Two qubits with XX coupling, and one mode with tilted coupling

With Pauli matrices X, Y, Z and an untruncated oscillator a, in units of a's quantum,
H = 0.5(Z₁ + Z₂) + 0.5X₁X₂ + a†a + (0.8(X₁ − X₂) + 0.4(Z₁ − Z₂))(a + a†).
Bound the ground energy E from below, by sums of squares and by constraints on the ground state's moments.

Bounds are rounded outwards (lower ones down, upper ones up). Gaps and percentages come from the printed numbers, unless stated otherwise.

H is real and commutes with the relabelling (2 → 1, 1 → 2, a → −a). A Ritz state with up to 20 quanta gives E ≤ −3.674218, which is S ≈ 2.56 below the uncoupled level at −1.118. Dropping the square A†A with A = 0.8(X₁ − X₂) + 0.4(Z₁ − Z₂) + a leaves −1.6 + 0.5(Z₁ + Z₂) + 1.78X₁X₂ + 0.64(X₁Z₂ + Z₁X₂) + 0.32Z₁Z₂, so E ≥ −3.7493, a gap of 0.029 S.

Any other squares A†A may be dropped too, if what remains acts on the qubits alone. Letting A combine a, a† and qubit operators of the same symmetry gives −3.6866, closing 84% of that gap. Further terms in A, the best pair first, with the runners-up in brackets:
Z₁Z₂a and Z₁Z₂a†: −3.6848, 86% closed (in their place, the pair with Y₁Y₂a would reach about −3.6850 and that with X₁X₂a −3.6855).
(Z₁a + Z₂a) and (Z₁a† + Z₂a†): −3.6833, 88% closed (in their place, the pair with X₁X₂a would reach about −3.6835 and that with Y₁Y₂a −3.6835).
(i(X₁Y₂a + Y₁X₂a)) and (i(X₁Y₂a† + Y₁X₂a†)): −3.6767, 97% closed (in their place, the pair with X₁X₂a would reach about −3.6818 and that with Y₁Y₂a −3.6818).
X₁X₂a and X₁X₂a†: −3.6764, 97% closed (in their place, the pair with Y₁Y₂a would reach about −3.6764 and that with (X₁Z₂a + Z₁X₂a) −3.6767).
(X₁Z₂a + Z₁X₂a) and (X₁Z₂a† + Z₁X₂a†): −3.6753, 99% closed (in their place, the pair with (X₁a + X₂a) would reach about −3.6753 and that with (i(Y₁a + Y₂a)) −3.6753).

Allowing every A that is linear in the oscillator is the same as minimizing ⟨H⟩ over moments of degree 2 with all ⟨A†A⟩ ≥ 0, and gives −3.6753. An eigenstate also has ⟨[H, O]⟩ = 0, which that optimum violates. Of the most violated cases, these four gain most, with shares from unrounded bounds:
[H, X₁Z₂a] = 0.4X₁ − 0.8Z₂ + 0.8iX₁Y₂ + 0.4iY₁Z₂ − iY₂a − X₁Z₂a + iY₁Z₂a + 1.6i(X₁Y₂a² + X₁Y₂a†a) + 0.8i(Y₁Z₂a² + Y₁Z₂a†a) has the mean −0.054. Imposed alone, it closes 1.3% of what is left.
[H, Z₁a] = −0.4 − 0.8iY₁ + 0.8Z₁X₂ + 0.4Z₁Z₂ − Z₁a − iY₁X₂a − 1.6i(Y₁a² + Y₁a†a) has the mean −0.028. Imposed alone, it closes under 1% of what is left.
[H, iY₁a] = 0.4X₁ − 0.8Z₁ + 0.8iY₁X₂ + 0.4iY₁Z₂ + X₁a − iY₁a − Z₁X₂a + 0.8(X₁a² + X₁a†a) − 1.6(Z₁a² + Z₁a†a) has the mean 0.054. Imposed alone, it closes under 1% of what is left.
[H, X₁a] = −0.8 + 0.4iY₁ + 0.8X₁X₂ + 0.4X₁Z₂ − X₁a + iY₁a + 0.8i(Y₁a² + Y₁a†a) has the mean 0.013. Imposed alone, it closes under 1% of what is left.
A ground state has ⟨O†[H, O]⟩ ≥ 0 as well, since O cannot lower its energy. One case limits the fourth moment:
O = a²: ⟨1.6(X₁a†²a − X₂a†²a) + 0.8(Z₁a†²a − Z₂a†²a) + 2a†²a²⟩ ≤ 0.

In the table O runs over the products whose commutator fits the degree, and ⟨Oᵢ†[H, Oⱼ]⟩ is a positive matrix.
constraints | moments | lower bound | gap/S | time
degree 2: squares | 29 | −3.6753 | 4.2e-4 | 20 ms
and [H, O] | 29 | −3.6753 | 4.2e-4 | 10 ms
and O†[H, O] | 29 | −3.6753 | 4.2e-4 | 30 ms
degree 4: squares alone | 68 | −3.6753 | 4.2e-4 | 40 ms
and O†[H, O] for O = a² | 68 | −3.6753 | 4.2e-4 | 40 ms
and [H, O] | 68 | −3.67448 | 1.0e-4 | 40 ms
and O†[H, O] | 68 | −3.674295* | 3.0e-5 | 0.2 s
*Proved, but the solver was too inaccurate to tell whether these constraints give more.
Squares of degree 4 alone gain nothing, as their quartic terms cannot cancel. The solver's residuals are bounded with the ground state's ‖aᵏψ‖ ≤ 2.4ᵏ, which follows from taking those powers for O. Maximizing ⟨H⟩ under the last row's constraints gives E ≤ −3.67384 with no trial state.

With ⟨H⟩ held below the Ritz bound, the sixth row encloses these moments of the equal mixture of ground states:
moment | first row's optimum (uncertified) | proved
⟨Z₁⟩ | −0.129 | [−0.127, −0.124]
⟨X₁X₂⟩ | −0.832 | [−0.835, −0.833]
⟨X₁a⟩ | −1.612 | [−1.614, −1.609]
⟨Z₁a⟩ | −0.678 | [−0.682, −0.678]
⟨a²⟩ | 3.123 | [3.118, 3.127]
⟨a†a⟩ | 3.115 | [3.10, 3.12]